A local energy with a node for a quartic single well

(a) A particle on the line has H = −d²/dx² + V with V = x⁴/2 + x (ħ²/2m = 1). E₀ < E₁ < … are its levels. Bound the excited level E₁.
(b) As in (a), with V = 9x⁴ + x.

Bounds are rounded outwards (lower ones down, upper ones up). Gaps and percentages come from the rounded numbers as printed.

(a) Let ξ = P exp(−∫W dx) have one node. States that vanish at ξ's node form a subspace of codimension one, on which Barta's argument works on each side, so E₁ ≥ inf U with U = Hξ/ξ = V + W′ − W² + (2WP′ − P″)/P. W is chosen to cancel the pole, and primes mean d/dx.

Take P = x + 1/2 and W = x + 1/2. Then
  2WP′ − P″ = 2x + 1 = 2(x + 1/2)
  V + W′ − W² = x⁴/2 − x² + 3/4
  U = x⁴/2 − x² + 11/4
  U − 9/4 = x⁴/2 − x² + 1/2 = (1/2)(x² − 1)² ≥ 0
so E₁ ≥ 9/4 = 2.25.

Take P = x + 1/3 and W = −x²/6 + 7x/6 + 11/27. Then
  2WP′ − P″ = −x²/3 + 7x/3 + 22/27 = (22/9 − x/3)(x + 1/3)
  V + W′ − W² = 17x⁴/36 + 7x³/18 − 397x²/324 − 23x/81 + 1459/1458
  U = 17x⁴/36 + 7x³/18 − 397x²/324 − 50x/81 + 5023/1458
  U − 73/30 = (x − 1)²[(17/36)(x + 24/17)² + 478/17901] + (5/3978)(x − 266/45)² ≥ 0
so E₁ ≥ 73/30 > 2.43.

Upper bound. The eigenvalues of H on any two-dimensional subspace, its Ritz values, lie above E₀ and E₁ in turn. Take φ = e^(−3(x + 1/4)²/4) and the orthogonal χ = (x + 1/4)φ. Matrix elements are taken as (g, Hh) = ∫(g′h′ + Vgh). Averaging over the normalized φ², x is Gaussian with mean −1/4 and variance 1/3, so ⟨x⟩ = −1/4, ⟨x²⟩ = 19/48, ⟨x³⟩ = −17/64, ⟨x⁴⟩ = 355/768, ⟨x⁵⟩ = −481/1024 and ⟨x⁶⟩ = 32729/36864. Then
  (φ, Hφ) = ⟨x⁴/2 + 9x²/4 + 17x/8 + 9/64⟩ = 355/1536 + 57/64 − 17/32 + 9/64 = 1123/1536
  (φ, Hχ) = ⟨x⁵/2 + x⁴/8 + 9x³/4 + 43x²/16 − 53x/64 − 87/256⟩ = −481/2048 + 355/6144 − 153/256 + 817/768 + 53/256 − 87/256 = 5/32
  (χ, Hχ) = ⟨x⁶/2 + x⁵/4 + 73x⁴/32 + 13x³/4 − 53x²/32 − 83x/64 + 841/1024⟩ = 32729/73728 − 481/4096 + 25915/24576 − 221/256 − 1007/1536 + 83/256 + 841/1024 = 4643/4608
  ‖χ‖² = ⟨x² + x/2 + 1/16⟩ = 19/48 − 1/8 + 1/16 = 1/3
The Ritz values solve (E − 1123/1536)(E − 4643/1536) = 75/1024, so E₀ ≤ 961/512 − √((55/48)² + 75/1024) < 0.70 and E₁ ≤ 961/512 + √((55/48)² + 75/1024) < 3.06.

So 2.43 ≤ E₁ ≤ 3.06, a gap of 27% of the spacing E₁ − E₀ (2.35). Numerically (uncertified) E₁ ≈ 2.985. On the same scale the lower bounds 2.25 and 2.43 miss it by 31% and 24%, and the upper by 3.2%.

(b) Take P = x + 1/15 and W = 8x/3 + 8/45. Then
  2WP′ − P″ = 16x/3 + 16/45 = (16/3)(x + 1/15)
  V + W′ − W² = 9x⁴ − 64x²/9 + 7x/135 + 5336/2025
  U = 9x⁴ − 64x²/9 + 7x/135 + 16136/2025
  U − 13/2 = 9x⁴ − 64x²/9 + 7x/135 + 5947/4050 = 9(x² − 2/5)² + (4/45)(x + 7/24)² + 1/48 ≥ 0
so E₁ ≥ 13/2 = 6.5.

Upper bound. Take φ = e^(−7x²/4) and the orthogonal χ = xφ. Averaging over the normalized φ², x is Gaussian with mean 0 and variance 1/7, so ⟨x⟩ = 0, ⟨x²⟩ = 1/7, ⟨x³⟩ = 0, ⟨x⁴⟩ = 3/49, ⟨x⁵⟩ = 0 and ⟨x⁶⟩ = 15/343. Then
  (φ, Hφ) = ⟨9x⁴ + 49x²/4 + x⟩ = 27/49 + 7/4 = 451/196
  (φ, Hχ) = ⟨9x⁵ + 49x³/4 + x² − 7x/2⟩ = 1/7
  (χ, Hχ) = ⟨9x⁶ + 49x⁴/4 + x³ − 7x² + 1⟩ = 135/343 + 3/4 − 1 + 1 = 1569/1372
  ‖χ‖² = ⟨x²⟩ = 1/7
The Ritz values solve (E − 451/196)(E − 1569/196) = 1/7, so E₀ ≤ 505/98 − √((559/196)² + 1/7) < 2.28 and E₁ ≤ 505/98 + √((559/196)² + 1/7) < 8.04.

So 6.50 ≤ E₁ ≤ 8.04, a gap of 27% of the spacing E₁ − E₀ (5.72). Numerically (uncertified) E₁ ≈ 7.900. On the same scale the lower bound misses it by 24%, and the upper by 2.4%.